Two electrons in an oblate quantum dot

Two electrons in a trap with frequencies 1, 1 and 1.8 have the relative Hamiltonian H = p² + ¼[x² + y² + 3.24z²] + λ/r on ℝ³, in oscillator units, with λ = 6. E₁ ≤ E₂ ≤ … are its singlet levels that are odd in z, with angular momentum 3 about that axis.

Bounds, including ρ, are rounded outwards (lower ones down, upper ones up). Gaps come from the printed numbers.

At λ = 0, the levels 1.8(i + ½) + (j + 1), with i odd and j = 3, 5, …, begin with 6.7 at (1, 3), 8.7 at (1, 5), 10.3 at (3, 3), 10.7 at (1, 7), 12.3 at (3, 5) and 12.7 at (1, 9). The tangent 6/r ≥ 9/3.38 − 3r²/3.38³ takes 0.3108 off each squared trap frequency, leaving modes 1.7115 and 0.8302. So E₁ ≥ 8.550 from 2.6627 + 1.5 × 1.7115 + 4 × 0.8302 and E₂ ≥ 10.211 from 2.6627 + 1.5 × 1.7115 + 6 × 0.8302.

Trial functions are rᵏ Y(l, m = 3) exp(−0.325r²), with θ the angle from the z axis and |l| ≤ k ≤ D. H sends rᵏ to [l(l + 1) − k(k + 1)]rᵏ⁻² + λrᵏ⁻¹ + (1.3k + 1.95)rᵏ + (−0.1725 + 0.56 cos²θ)rᵏ⁺², and between l = 4, 6 and 8, cos²θ has diagonal 3/11, 13/33, 25/57 and couplings √(48/1573) and √(88/1989).

Levels rise with λ, and if Eₙ₊₁ ≥ ρ, a state with mean η < ρ and variance σ² proves Eₙ ≥ η − σ²/(ρ − η). So start from E₆ ≥ 12.7, and raise λ while the Ritz value of E₅ (D = 28) stays under that.
λ | Ritz values just below η | η − σ²/(ρ − η) | from here on
1.2 | 7.11, 9.08, 10.67, 11.06 | 12.6448 − (1.6×10⁻¹⁰)/(12.7 − 12.6448) | E₅ ≥ 12.644
6 | 8.68, 10.56, 12.11 | 12.45705 − (2.41×10⁻¹⁰)/(12.644 − 12.45705) | E₄ ≥ 12.457

At λ = 6, take ρ = 12.457. On the lowest three Ritz vectors, each negative eigenvalue μ of H − ρ against (H − ρ)² gives one of Lehmann's lower bounds ρ + 1/μ, from E₃ down. E₁'s gap is relative to its Coulomb shift 1.98.
D | functions | E₃ | E₂ | E₁ | σ² for E₁ | gap | time
6 | 4 | [9.86, 12.76] | [8.61, 11.31] | ≤ 8.757 | 0.30 | – | 5 ms
8 | 9 | [10.39, 12.23] | [9.87, 10.70] | [8.668, 8.691] | 0.049 | 1.2% | 10 ms
12 | 25 | [12.068, 12.112] | [10.5479, 10.5571] | [8.68295, 8.68306] | 0.00038 | 0.0056% | 10 ms
16 | 49 | [12.10937, 12.10968] | [10.555152, 10.555216] | [8.68302775, 8.68302808] | 1.2×10⁻⁶ | 1.7×10⁻⁵% | 30 ms
24 | 121 | [12.109669880, 12.109669884] | [10.555207568, 10.555207569] | [8.683028001, 8.683028002] | 4.0×10⁻¹² | 5.1×10⁻⁸% | 70 ms
For E₁ alone, ρ = 10.211 would have served too. E₁'s trial state has weights 0.8656, 0.1233, 0.0104, 0.0007 in l = 4, 6, 8, 10, and under 0.0001 in each other l.